Lowest level of a polyomino of 17 squares with repulsive, hard and free walls

A · · · ·
B · C D ·
E F G H I
J K L M N
O · P Q ·

In the union of these 17 unit squares, a particle has the energy ∫|∇ψ|² + ∮αψ², so that ∂ψ/∂n + αψ = 0 on the boundary. Here α = 0 (free, or Neumann) along the left of P and the left of C; α = ∞ (hard, ψ = 0) along the left of ABEJO, the right of Q and the right of IN; and α = 1 on every other wall. Bound the lowest eigenvalue λ, in the continuum. Which shared edges matter most to the lower bound?

Bounds are rounded outwards (lower ones down, upper ones up). Gaps and losses come from the printed bounds.

Along a straight run of squares, the energy per unit probability is at least the lowest level of an interval with the same length and end coefficients.

direction | runs | length | α at the ends | level ≥
along x | A, B, O | 1 | 1, ∞ | 4.115
along x | CD | 2 | 0, 1 | 0.289
along x | EFGHI, JKLMN | 5 | ∞, ∞ | 0.394
along x | PQ | 2 | 0, ∞ | 0.616
along y | ABEJO | 5 | 1, 1 | 0.208
along y | CGLP, DHMQ | 4 | 1, 1 | 0.289
along y | FK, IN | 2 | 1, 1 | 0.740

No square's two runs are cheaper than C's, so slicing gives λ ≥ 0.578.

From above, try a piecewise bilinear ψ with these corner values:

 0  0  ·  ·  ·  ·
 0  0 12 11  6  ·
 0  5 17 19 10  0
 0 11 19 19 11  0
 0  5 15 14  0  0
 0  0 10  7  0  ·

Summed over A to Q, ∫|∇ψ|² = (0 + 100 + 264 + 526 + 474 + 712 + 16 + 436 + 664 + 474 + 640 + 124 + 1146 + 484 + 100 + 244 + 784)/6 = 1198 and ∫ψ² = (0 + 100 + 7962 + 5020 + 804 + 6436 + 12328 + 8050 + 1324 + 804 + 5944 + 10162 + 4920 + 484 + 100 + 4882 + 1372)/36 = 5891/3. The integral of ψ² is 1958/3 where α = 1. So λ ≤ 5552/5891 ≤ 0.9425.

Hersch's method gives each shared edge its own number p, and adds p∫ψ² over that edge to the energy on one side and −p∫ψ² on the other, which changes nothing in total. Each square then separates into intervals with these Robin coefficients at their ends (α at walls), and λ is at least the lowest square's level. The table gives each interval's two coefficients and its ground state, with rounded constants and coordinates measured within the square, and adds up the exact levels, each rounded down.

square | x ends: ground state | y ends: ground state | level ≥
A | (∞, 1): sin(2.03x) | (−1.78, 1): cosh(1.81(1−y) + 0.62) | 4.115 − 3.269 = 0.846
B | (∞, 1): sin(2.03x) | (−1.81, 1.78): cosh(1.81(1−y) + 2.4) | 4.115 − 3.280 = 0.835
C | (0, 0.23): cos(0.462x) | (−0.1, 1): cos(0.781y + 0.13) | 0.213 + 0.609 = 0.822
D | (−0.23, 1): sin(0.654(1−x) + 0.58) | (−0.25, 1): sin(0.631(1−y) + 0.56) | 0.427 + 0.397 = 0.824
E | (∞, −1.09): sinh(0.524x) | (0.01, 1.81): sin(1.05(1−y) + 0.53) | −0.275 + 1.109 = 0.834
F | (1.09, −0.5): sin(0.194x + 0.18) | (0.03, 1): cos(0.882y − 0.034) | 0.037 + 0.777 = 0.814
G | (0.5, 0.2): cos(0.802x − 0.56) | (0.08, 0.1): cos(0.421y − 0.19) | 0.643 + 0.177 = 0.820
H | (−0.2, 1.03): cos(0.697x + 0.28) | (0.1, 0.25): cos(0.579y − 0.17) | 0.485 + 0.335 = 0.820
I | (−1.03, ∞): sinh(0.301(1−x)) | (0.14, 1): cos(0.954y − 0.15) | −0.091 + 0.910 = 0.819
J | (∞, −1.08): sinh(0.494x) | (1.78, −0.01): sin(1.03y + 0.53) | −0.244 + 1.070 = 0.826
K | (1.08, −0.45): sin(0.345x + 0.31) | (1, −0.03): cos(0.838y − 0.87) | 0.118 + 0.701 = 0.819
L | (0.45, 0.28): cos(0.826x − 0.50) | (0.24, −0.08): cos(0.366y − 0.58) | 0.681 + 0.133 = 0.814
M | (−0.28, 0.91): sin(0.556(1−x) + 0.55) | (0.82, −0.1): cos(0.715y − 0.85) | 0.308 + 0.510 = 0.818
N | (−0.91, ∞): sin(0.515(1−x)) | (1, −0.14): cos(0.745y − 0.93) | 0.265 + 0.554 = 0.819
O | (∞, 1): sin(2.03x) | (1, −1.78): cosh(1.81y + 0.62) | 4.115 − 3.269 = 0.846
P | (0, 0.47): cos(0.636x) | (1, −0.24): sin(0.642y + 0.57) | 0.404 + 0.412 = 0.816
Q | (−0.47, ∞): sin(1.20(1−x)) | (1, −0.82): sinh(0.778y + 1.0) | 1.431 − 0.606 = 0.825

Hence λ ≥ 0.814, set by F and L. Subdividing tightens this. Each row below uses the optimal p on its grid for the lower bound, and Rayleigh–Ritz with piecewise biquadratic functions for the upper one. Graded parts grow as 1:3:5:… from both ends.

parts per side | numbers p | functions | lower | upper | gap/upper | time
1 | 22 | 74 | 0.820 | 0.869 | 5.6% | 10 ms
2 equal | 112 | 286 | 0.832 | 0.862 | 3.5% | 20 ms
4 graded | 496 | 1118 | 0.843 | 0.856 | 1.5% | 60 ms
8 graded | 2080 | 4414 | 0.8488 | 0.8536 | 0.56% | 0.2 s
16 graded | 8512 | 17534 | 0.8509 | 0.8529 | 0.23% | 1.2 s

The undivided squares give 0.8200 with optimal p. Here one edge at a time is held at p = 0, a plain Neumann cut, and the others are re-optimized.

edge | size of its best p | λ ≥ | loss
H–I | 1.03 | 0.7361 | 0.0839
F–G | 0.50 | 0.7631 | 0.0569
M–N | 0.91 | 0.7682 | 0.0518
E–F | 1.09 | 0.7703 | 0.0497
J–K | 1.08 | 0.7712 | 0.0488
M–Q | 0.83 | 0.7736 | 0.0464
K–L | 0.45 | 0.7778 | 0.0422
P–Q | 0.46 | 0.7982 | 0.0218
L–M | 0.29 | 0.8028 | 0.0172
L–P | 0.24 | 0.8041 | 0.0159
B–E | 1.81 | 0.8065 | 0.0135
J–O | 1.79 | 0.8068 | 0.0132
D–H | 0.25 | 0.8085 | 0.0115
G–H | 0.20 | 0.8096 | 0.0104

No other edge costs more than the last row. The largest p, 1.81 at B–E, isn't the most needed: its two squares hold 1.2% of the best trial state, and those of H–I hold 13%.